Two electrons in an elliptic quantum dot

Two electrons in a trap with frequencies 1 and 1.8 have the relative Hamiltonian H = p² + ¼[x² + 3.24y²] + λ/r on ℝ², in oscillator units, with λ = 4. E₁ ≤ E₂ ≤ … are its triplet levels that are odd in x and even in y.

Bounds, including ρ, are rounded outwards (lower ones down, upper ones up). Gaps come from the printed numbers.

At λ = 0, the levels (i + ½) + 1.8(j + ½), with i odd and j even, begin with 2.4 at (1, 0), 4.4 at (3, 0), 6 at (1, 2), 6.4 at (5, 0), 8 at (3, 2) and 8.4 at (7, 0). The tangent 4/r ≥ 6/2.34 − 2r²/2.34³ takes 0.6244 off each squared trap frequency, leaving modes 0.6129 and 1.6173. So E₁ ≥ 4.292 from 2.5641 + 1.5 × 0.6129 + 0.5 × 1.6173 and E₂ ≥ 5.517 from 2.5641 + 3.5 × 0.6129 + 0.5 × 1.6173.

Trial functions are rᵏ cos lθ exp(−0.325r²), with θ the angle from the x axis and |l| ≤ k ≤ D. H sends rᵏ to (l² − k²)rᵏ⁻² + λrᵏ⁻¹ + (1.3k + 1.3)rᵏ + (0.3875 − 0.56 cos²θ)rᵏ⁺², and between l = 1, 3 and 5, cos²θ has diagonal 3/4, 1/2, 1/2 and couplings 1/4 and 1/4.

Levels rise with λ, and if Eₙ₊₁ ≥ ρ, a state with mean η < ρ and variance σ² proves Eₙ ≥ η − σ²/(ρ − η). So start from E₆ ≥ 8.4, and raise λ while the Ritz value of E₅ (D = 28) stays under that.
λ | Ritz values just below η | η − σ²/(ρ − η) | from here on
0.9 | 2.98, 4.88, 6.43, 6.83 | 8.3604 − (9.3×10⁻¹⁴)/(8.4 − 8.3604) | E₅ ≥ 8.36
4 | 4.65, 6.38, 7.79 | 8.2271 − (2.0×10⁻¹³)/(8.36 − 8.2271) | E₄ ≥ 8.227

At λ = 4, take ρ = 8.227. On the lowest three Ritz vectors, each negative eigenvalue μ of H − ρ against (H − ρ)² gives one of Lehmann's lower bounds ρ + 1/μ, from E₃ down. E₁'s gap is relative to its Coulomb shift 2.25.
D | functions | E₃ | E₂ | E₁ | σ² for E₁ | gap | time
4 | 6 | [6.03, 8.12] | [4.63, 6.66] | [−0.12, 4.68] | 0.12 | 213% | 7 ms
6 | 12 | [7.34, 7.83] | [6.30, 6.41] | [4.6457, 4.6494] | 0.012 | 0.16% | 9 ms
8 | 20 | [7.740, 7.792] | [6.365, 6.378] | [4.64755, 4.64779] | 0.00079 | 0.011% | 10 ms
12 | 42 | [7.78845, 7.78863] | [6.375027, 6.375099] | [4.64770285, 4.64770340] | 1.9×10⁻⁶ | 2.4×10⁻⁵% | 20 ms
16 | 72 | [7.78861860, 7.78861908] | [6.37508813, 6.37508833] | [4.647703267, 4.647703269] | 3.0×10⁻⁹ | 8.9×10⁻⁸% | 40 ms
For E₁ alone, ρ = 5.517 would have served too. E₁'s trial state has weights 0.9057, 0.0892, 0.0049, 0.0002 in l = 1, 3, 5, 7, and under 0.0001 in each other l.